A particle in a polyomino of 14 squares

· A · · ·
· B C D E
· F G H I
J K L M ·
N · · · ·

A to N are unit squares. Bound the lowest eigenvalue λ of the continuum −∇² in the lettered region, with ψ = 0 on its walls. Where is the coarse lower bound's slack?

Bounds are rounded outwards (lower ones down, upper ones up). Gaps come from the printed bounds.

Enlarging the region lowers λ, so the enclosing 5×5 box gives λ ≥ π²(1/25 + 1/25) ≥ 0.7895. Rounding it into a disc of the same area 14 also lowers it (Faber–Krahn), so λ ≥ 2.4048²π/14 ≥ 1.297. Along a wall-to-wall chord of length ℓ, the kinetic energy is at least π²/ℓ² per unit probability. Summed over the axis-parallel chords through a point, 1/ℓ² is 1/16 + 1/16 = 1/8 in B, F and K; 1/16 + 1/9 = 25/144 in C, D, G, H, L and M; 1/16 + 1/4 = 5/16 in E, I and J; 1/16 + 1 = 17/16 in A; 1/4 + 1 = 5/4 in N. So λ ≥ π²/8 ≥ 1.233.

The inscribed 3×3 rectangle BCDFGHKLM gives λ ≤ 2π²/9 ≤ 2.194. A better trial state mixes the normalized ground states of two rectangles, each extended by zero: u₁ on BCDFGHKLM (3×3, level 2.194) and u₂ on BCDEFGHI (4×2, level 3.085). Where they overlap, (∫uᵢuⱼ, ∫∇uᵢ·∇uⱼ) is (0.722, 1.24) for u₁u₂. These are rounded to the safe side, and ψ = 10u₁ + 3u₂ has ∫ψ² ≥ 152.32 and ∫|∇ψ|² ≤ 321.565, so λ ≤ 2.112.

Hersch's method gives each shared edge its own number p, and adds p∫ψ² over that edge to the energy on one side and −p∫ψ² on the other, which changes nothing in total. Each square then separates into intervals with these Robin coefficients at their ends (∞ at walls), and λ is at least the lowest square's level. The table gives each interval's two coefficients and its ground state, with rounded constants and coordinates measured within the square, and adds up the exact levels, each rounded down.

square | x ends: ground state | y ends: ground state | level ≥
A | (∞, ∞): sin(πx) | (−2.85, ∞): sinh(2.83(1−y)) | 9.869 − 8.011 = 1.858
B | (∞, −0.47): sin(1.20x) | (−0.54, 2.85): sin(0.656(1−y) + 0.23) | 1.431 + 0.430 = 1.861
C | (0.47, 0.17): cos(0.767x − 0.55) | (−0.54, ∞): sin(1.12(1−y)) | 0.589 + 1.259 = 1.848
D | (−0.17, 0.88): cos(0.671x + 0.25) | (−0.48, ∞): sin(1.19(1−y)) | 0.450 + 1.407 = 1.857
E | (−0.88, ∞): sin(0.593(1−x)) | (−0.44, ∞): sin(1.23(1−y)) | 0.351 + 1.503 = 1.854
F | (∞, −0.63): sin(1.02x) | (0.35, 0.54): cos(0.906y − 0.37) | 1.031 + 0.820 = 1.851
G | (0.63, 0.25): cos(0.890x − 0.62) | (0.63, 0.54): cos(1.03y − 0.55) | 0.791 + 1.062 = 1.853
H | (−0.25, 1.43): sin(0.764(1−x) + 0.49) | (1, 0.48): cos(1.13y − 0.73) | 0.583 + 1.271 = 1.854
I | (−1.43, ∞): sinh(1.19(1−x)) | (∞, 0.44): sin(1.81y) | −1.407 + 3.273 = 1.866
J | (∞, −2.09): sinh(2.02x) | (2.85, ∞): sin(2.43(1−y)) | −4.070 + 5.927 = 1.857
K | (2.09, −0.61): sin(0.370x + 0.18) | (∞, −0.35): sin(1.31y) | 0.136 + 1.715 = 1.851
L | (0.61, 0.29): cos(0.904x − 0.59) | (∞, −0.63): sin(1.02y) | 0.817 + 1.031 = 1.848
M | (−0.29, ∞): sin(1.36(1−x)) | (∞, −1): y | 1.851
N | (∞, ∞): sin(πx) | (∞, −2.85): sinh(2.83y) | 9.869 − 8.011 = 1.858

Hence λ ≥ 1.848, set by C and L. Subdividing tightens this. Each row below uses the optimal p on its grid for the lower bound, and Rayleigh–Ritz with piecewise biquadratic functions for the upper one. Graded parts grow as 1:3:5:… from both ends.

parts per side | numbers p | functions | lower | upper | gap/upper | time
1 | 18 | 37 | 1.854 | 1.935 | 4.2% | 5 ms
2 equal | 92 | 185 | 1.883 | 1.924 | 2.1% | 20 ms
4 equal | 408 | 817 | 1.901 | 1.921 | 1.0% | 30 ms
8 equal | 1712 | 3425 | 1.9109 | 1.9192 | 0.43% | 0.1 s
8 graded | 1712 | 3425 | 1.9142 | 1.9185 | 0.22% | 0.3 s
16 graded | 7008 | 14017 | 1.9171 | 1.9184 | 0.068% | 0.8 s

The certificate's 1.848 closes 89% of the gap between Faber–Krahn's 1.297 and the upper bound 1.9184.

With undivided squares, the best p makes all 14 levels equal, and their Lagrange multipliers act as probabilities. On the best trial state the 14 inequalities have a total slack of 1.9184 − 1.854 ≈ 0.064. The shares, uncertified, are:

square | multiplier | trial probability | slack
G | 30.0% | 31.2% | 0.6%
H | 19.4% | 18.7% | 46.7%
C | 10.3% | 10.8% | 1.5%
L | 9.3% | 9.4% | 0.6%
F | 8.5% | 8.8% | 2.2%
D | 7.7% | 7.8% | 1.1%
M | 4.1% | 3.9% | 6.6%
B | 3.3% | 3.3% | 12.6%
K | 3.5% | 3.1% | 15.5%
I | 2.1% | 1.7% | 6.9%
E | 1.5% | 1.2% | 0.5%
J | 0.2% | 0.1% | 3.5%
A | 0.1% | <0.1% | 1.6%
N | <0.1% | <0.1% | 0.1%